Spectral gap of wires joined as a triangular prism

The wires are AC, AD, EF of length 2; AB, BC, BE, CF, DE, DF of length 3. The Hamiltonian is −d²/dx², with ψ continuous and outgoing slopes that add up to zero at each vertex, so λ₁ = 0. Bound the gap λ₂. Which wire's length matters most?

Bounds are rounded outwards (lower ones down, upper ones up). Percentages and ratios come from the printed bounds.

No single cut disconnects the graph, so rearrangement compares it with a ring of the same length 24: λ₂ ≥ π²/144 ≥ 0.0685.

From above, take ψ linear on each wire, with A = 6, B = 10, C = 8, D = −8, E = −8, F = −9.

wire | ℓ | ∫ψ′² | ∫ψ | ∫ψ²
AB | 3 | 16/3 | 24 | 196
AC | 2 | 2 | 14 | 296/3
AD | 2 | 98 | −2 | 104/3
BC | 3 | 4/3 | 27 | 244
BE | 3 | 108 | 3 | 84
CF | 3 | 289/3 | −3/2 | 73
DE | 3 | 0 | −24 | 192
DF | 3 | 1/3 | −51/2 | 217
EF | 2 | 1/2 | −17 | 434/3
all | 24 | 1871/6 | −2 | 1284

With its mean removed, λ₂ ≤ (1871/6)/(1284 − (−2)²/24) = 1871/7703 ≤ 0.2429.

On all such functions, ∫ψ′² − 0.24∫ψ² has the diagonal (0.7733, 0.28, 0.5267, 0.5267, 0.5267, 0.5267) and the off-diagonals −0.58 for ℓ = 2 and −0.4533 for ℓ = 3. Of its pivots 0.773, 0.014, −44.1, 0.486, 0.489, 0.046, one is negative, so these functions' gap exceeds 0.24. The rest of a general ψ vanishes at the vertices, adds its energy without a cross term, and costs at least π²/9. By Cauchy–Schwarz, 1/λ₂ ≤ 1/0.24 + 9/π², so λ₂ ≥ 0.1969. Dividing the wires into equal elements, the same two arguments give:

length | nodes | lower | upper | width/upper | time
1 | 21 | 0.2105 | 0.2151 | 2.1% | 2 ms
1/2 | 45 | 0.2111 | 0.2123 | 0.57% | 4 ms
1/4 | 93 | 0.21129 | 0.21158 | 0.14% | 7 ms
1/8 | 189 | 0.211331 | 0.211403 | 0.034% | 30 ms

On a wire of length ℓ, a solution of energy k² is fixed by its end values, which allows an exact count. The number of levels below k² is Σ⌊kℓ/π⌋ plus the number of negative Gaussian pivots of the vertex matrix with diagonal Σ cot kℓ and off-diagonals −1/sin kℓ.

Here every kℓ is below π, so only the pivots count.

k | pivots, A to F | count
0.45972 | 1.72, −0.022, 144, 1.04, 1.05, 9.7×10⁻⁵ | 1
0.45973 | 1.72, −0.022, 143, 1.04, 1.05, −0.00034 | 2

The count alone gives 0.2113424 ≤ λ₂ ≤ 0.2113517, and its lower bound is 3.1 times the first one.

Shortening a wire cannot lower λ₂. Here each in turn loses a length of 1/2.

wire | trial ψ at its vertices | new λ₂ ≥ | new λ₂ ≤ | change of midpoint
BE | 10, −8 | 0.22520 | 0.22521 | +6.6%
CF | 8, −9 | 0.22268 | 0.22269 | +5.4%
AD | 6, −8 | 0.22878 | 0.22880 | +8.3%
AB | 6, 10 | 0.21868 | 0.21869 | +3.5%
AC | 6, 8 | 0.21497 | 0.21498 | +1.7%
BC | 10, 8 | 0.22000 | 0.22001 | +4.1%
DF | −8, −9 | 0.21857 | 0.21858 | +3.4%
EF | −8, −9 | 0.21646 | 0.21647 | +2.4%
DE | −8, −8 | 0.21757 | 0.21758 | +2.9%

Among these, the largest rise is 8.3%, for AD.